Proving Temple's hypothesis for ¹Σg⁺, ³Σu⁺ and ¹Σu⁺ in two electrons on four charges 5/4 (line, R = 1.5 bohr)

Two electrons move in the continuum around fixed point charges: X(1), X(2), X(3) and X(4) lie on a line in that order, with spacing R, where R = 1.5. In atomic units Ĥ = h₁ + h₂ + 1/r₁₂, with h = −∇²/2 − (5/4)/r_X(1) − (5/4)/r_X(2) − (5/4)/r_X(3) − (5/4)/r_X(4). Energies omit the Coulomb energy among the centres, 3·(25/16)/1.5 + 2·(25/16)/3 + (25/16)/4.5 ≈ 4.514. The point group is D∞h, of whose rotations about the z axis only multiples of 45° are used to sort the states. In each of the sectors ¹Σg⁺ (totally symmetric), ³Σu⁺ (transforming like z) and ¹Σu⁺, the levels are E₀ ≤ E₁ ≤ …, with each multiplet counted once. How much repulsion must a bound on E₁ keep for Temple's inequality to bound E₀?

Bounds are rounded outwards (lower ones and ρ down, upper ones up). Gaps and widths come from the printed numbers, and the gaps are rounded up.

For a normalized ψ of K symmetrized correlated Gaussians, λ = ⟨Ĥ⟩ is an upper bound and r = (Ĥ − λ)ψ is the residual. If λ < ρ ≤ E₁, then (Ĥ − E₀)(Ĥ − ρ) ≥ 0, which gives Temple's E₀ ≥ λ − ‖r‖²/(ρ − λ). Even with half its kinetic energy, h is certified to stay above −4. So with T the electrons' kinetic energy and any s > 0, Ĥ + c ≥ (T + s)/2 for c = 8 + s/2. Dividing the product by Ĥ + c discounts the residual's short wavelengths, and gives the weighted bound E₀ ≥ λ − μ(ρ + c)/(ρ − λ) for a certified μ ≥ 2⟨r|(T + s)⁻¹|r⟩. Both norms are rounded up far enough to cover the rounding of λ.

The states of h below −0.603 are counted by the eigenvalues above 1 of its Birman–Schwinger kernel. Expanding that in 1540 Sturmians, with a bound on the rest, shows that eigenvalue number 28 is at most 0.99, so there are only 27: 5×σg + 4×σu + 3×πu + 2×πg + 2×δg + δu + φu. Gaussian orbitals |i⟩ approximate those, and πu + σu + σg + πg more allow for correlation. Bounds on their residuals prove h ≥ Σ eᵢ|i⟩⟨i| − 0.603(1 − P), where P projects on all 33. These are the main ones used below, with their radius about the centre of charge, their mean inverse distance from each kind of centre (which shows where they sit) and their e:

orbital | √⟨r²⟩ | ⟨1/r_X(1)⟩ | ⟨1/r_X(2)⟩ | e
1σg | 1.31 | 0.52 | 1.08 | −2.9876
1σu | 1.89 | 0.71 | 0.81 | −2.5226
2σg | 2.34 | 0.80 | 0.59 | −1.9898
2σu | 2.5 | 0.64 | 0.74 | −1.5083
3σg | 2.8 | 0.35 | 0.46 | −1.2826
3σu | 3.7 | 0.39 | 0.32 | −0.9819
4σg | 4.3 | 0.34 | 0.32 | −0.9159
4σu | 4.9 | 0.28 | 0.32 | −0.7523

Without repulsion a configuration has its bare energy, the sum of its e. A state with an electron outside P is only known to lie above −2.9876 − 0.603 = −3.5906, a ceiling on every bound from these orbitals. Bazley's projection restores part of the repulsion: by Cauchy–Schwarz, 1/r₁₂ is at least the operator that is (Q r₁₂ Q)⁻¹ on a set Q of configurations and 0 elsewhere, so that replacement lowers every level. A bound is set either by an eigenvalue of the matrix inside Q or by something left outside. Q starts from the lowest two configurations. Each later step adds the lowest one outside if that holds the bound down, and otherwise the one that gains most at that step. The first few give a certificate: with their bare energies D on a diagonal and a rounded matrix M ≥ Q r₁₂ Q, completing squares in D + M⁻¹ − x leaves as many negative ones as there are eigenvalues below x. That is done with the exact M⁻¹ and shown rounded, without terms under 0.0005, and rounding M and x can leave it a little below the table's row for the same configurations. The conclusions use each table's last row, and not these short certificates. Each table also shows how far below λ the two bounds on E₀ fall with that ρ, rounded up.

¹Σg⁺ has 6·7/2 (σg⊗σg) + 5·6/2 (σu⊗σu) + 4·5/2 (πu⊗πu) + 3·4/2 (πg⊗πg) + 2·3/2 (δg⊗δg) + 1·2/2 (δu⊗δu) + 1·2/2 (φu⊗φu) = 57 configurations. With K = 256 (99 s), λ = −5.28851389, ‖r‖² = 0.0211, s = 1, c = 8.5 and μ = 1.61×10⁻⁶.

added to Q | its bare energy | ρ set by | ρ | ρ − λ | Temple gap | weighted gap
nothing |  | (1σu)² | −5.046 | 0.24251389 | 0.0871 | 0.00002294
(1σg)² | −2.9876 − 2.9876 = −5.9752 | (1σu)² | −5.046 | 0.24251389 | 0.0871 | 0.00002294
(1σu)² | −2.5226 − 2.5226 = −5.0452 | 1σg 2σg | −4.978 | 0.31051389 | 0.0680 | 0.00001827
1σg 2σg | −2.9876 − 1.9898 = −4.9774 | Q's matrix | −4.630 | 0.65851389 | 0.0321 | 0.00000947
1σu 2σu | −2.5226 − 1.5083 = −4.0309 | Q's matrix | −4.606 | 0.68251389 | 0.0310 | 0.00000919
(2σg)² | −1.9898 − 1.9898 = −3.9796 | Q's matrix | −4.596 | 0.69251389 | 0.0305 | 0.00000908
(2σu)² | −1.5083 − 1.5083 = −3.0166 | Q's matrix | −4.591 | 0.69751389 | 0.0303 | 0.00000903
all 57 |  | Q's matrix | −4.570 | 0.71851389 | 0.0294 | 0.00000881

Dropping the repulsion already gives ρ > λ. For the first three, with x = −4.631:

rows of M | rows of M⁻¹, to four decimals | diagonal of D + M⁻¹ − x
1.672  −0.479  0.468 | 0.6552  0.1032  −0.0985 | −0.6890
−0.479  2.360  −0.714 | 0.1032  0.4826  0.1253 | 0.0684
0.468  −0.714  2.365 | −0.0985  0.1253  0.4801 | 0.1337

The quadratic form is about −0.689(v₁ − 0.150v₂ + 0.143v₃)² + 0.148(v₃ + 0.748v₂)² + 0.0012v₂². Outside Q nothing is below 1σg 3σg at −4.2702, so E₁ ≥ −4.631, against the table's −4.630.

³Σu⁺ has 6·5 (σg⊗σu) + 4·3 (πu⊗πg) + 2·1 (δg⊗δu) = 44 configurations. With K = 256 (96 s), λ = −5.08169598, ‖r‖² = 0.0179, s = 2, c = 9 and μ = 1.29×10⁻⁶.

added to Q | its bare energy | ρ set by | ρ | ρ − λ | Temple gap | weighted gap
nothing |  | 1σu 2σg | −4.513 | 0.56869598 | 0.0315 | 0.00001018
1σg 1σu | −2.9876 − 2.5226 = −5.5102 | 1σu 2σg | −4.513 | 0.56869598 | 0.0315 | 0.00001018
1σu 2σg | −2.5226 − 1.9898 = −4.5124 | 1σg 2σu | −4.496 | 0.58569598 | 0.0306 | 0.00000993
1σg 2σu | −2.9876 − 1.5083 = −4.4959 | Q's matrix | −4.190 | 0.89169598 | 0.0201 | 0.00000696
2σg 2σu | −1.9898 − 1.5083 = −3.4981 | Q's matrix | −4.169 | 0.91269598 | 0.0197 | 0.00000683
1σu 4σg | −2.5226 − 0.9159 = −3.4385 | Q's matrix | −4.165 | 0.91669598 | 0.0196 | 0.00000681
2σu 4σg | −1.5083 − 0.9159 = −2.4242 | Q's matrix | −4.163 | 0.91869598 | 0.0195 | 0.00000680
all 44 |  | Q's matrix | −4.159 | 0.92269598 | 0.0194 | 0.00000677

Dropping the repulsion already gives ρ > λ. For the first three, with x = −4.193:

rows of M | rows of M⁻¹, to four decimals | diagonal of D + M⁻¹ − x
2.58  −0.72  0.43 | 0.4201  0.0841  −0.0540 | −0.8971
−0.72  3.28  −0.49 | 0.0841  0.3306  0.0488 | 0.0112
0.43  −0.49  2.58 | −0.0540  0.0488  0.4059 | 0.1030

The quadratic form is about −0.897(v₁ − 0.094v₂ + 0.060v₃)² + 0.106(v₃ + 0.411v₂)² + 0.0011v₂². Outside Q nothing is below 1σg 3σu at −3.9695, so E₁ ≥ −4.193, against the table's −4.190.

¹Σu⁺ has 6·5 (σg⊗σu) + 4·3 (πu⊗πg) + 2·1 (δg⊗δu) = 44 configurations. With K = 256 (94 s), λ = −4.7925678, ‖r‖² = 0.0255, s = 2, c = 9 and μ = 3.06×10⁻⁶.

added to Q | its bare energy | ρ set by | ρ | ρ − λ | Temple gap | weighted gap
nothing |  | 1σu 2σg | −4.513 | 0.2795678 | 0.0913 | 0.0000492
1σg 1σu | −2.9876 − 2.5226 = −5.5102 | 1σu 2σg | −4.513 | 0.2795678 | 0.0913 | 0.0000492
1σu 2σg | −2.5226 − 1.9898 = −4.5124 | 1σg 2σu | −4.496 | 0.2965678 | 0.0860 | 0.0000465
1σg 2σu | −2.9876 − 1.5083 = −4.4959 | Q's matrix | −4.112 | 0.6805678 | 0.0375 | 0.0000220
2σg 2σu | −1.9898 − 1.5083 = −3.4981 | Q's matrix | −4.103 | 0.6895678 | 0.0370 | 0.0000218
1σu 4σg | −2.5226 − 0.9159 = −3.4385 | Q's matrix | −4.097 | 0.6955678 | 0.0367 | 0.0000216
1σg 4σu | −2.9876 − 0.7523 = −3.7399 | Q's matrix | −4.093 | 0.6995678 | 0.0365 | 0.0000215
all 44 |  | Q's matrix | −4.073 | 0.7195678 | 0.0355 | 0.0000210

Dropping the repulsion already gives ρ > λ. For the first three, with x = −4.113:

rows of M | rows of M⁻¹, to four decimals | diagonal of D + M⁻¹ − x
1.608  −0.285  0.563 | 0.6796  0.0472  −0.1408 | −0.7176
−0.285  2.046  −0.689 | 0.0472  0.5424  0.1396 | 0.1430
0.563  −0.689  2.486 | −0.1408  0.1396  0.4728 | 0.0899

The quadratic form is about −0.718(v₁ − 0.066v₂ + 0.196v₃)² + 0.146(v₂ + 0.892v₃)² + 0.0012v₃². Outside Q nothing is below 1σg 3σu at −3.9695, so E₁ ≥ −4.113, against the table's −4.112.

Below, E₀ is enclosed by λ and the smallest gap. Separate Ritz calculations bound E₁ from above. The width of E₀'s enclosure is given relative to the ionization energy (the ion's ground energy, from a separate trial function, less this level's upper bound: −2.986 + 5.288 = 2.302 for ¹Σg⁺, −2.986 + 5.081 = 2.095 for ³Σu⁺, −2.986 + 4.792 = 1.806 for ¹Σu⁺).

sector | leading configurations of E₀ → E₁ (uncertified) | E₀ | width | E₁ | E₁ − E₀
¹Σg⁺ | (1σg)² (89%) → (1σu)² (56%) | [−5.28852270, −5.28851389] | 0.00038% | [−4.57, −4.529] | [0.718, 0.760]
³Σu⁺ | 1σg 1σu (97%) → 1σu 2σg (84%) | [−5.08170275, −5.08169598] | 0.00032% | [−4.159, −4.134] | [0.922, 0.948]
¹Σu⁺ | 1σg 1σu (90%) → 1σu 2σg (43%) | [−4.7925888, −4.7925678] | 0.0012% | [−4.073, −4.009] | [0.719, 0.784]

The lowest triplet is ³Σu⁺, as the same methods give ³Σg⁺ ≥ −4.5609, ³Πu ≥ −4.1600, ³Πg ≥ −3.8710 and at least −3.6727 in every other sector.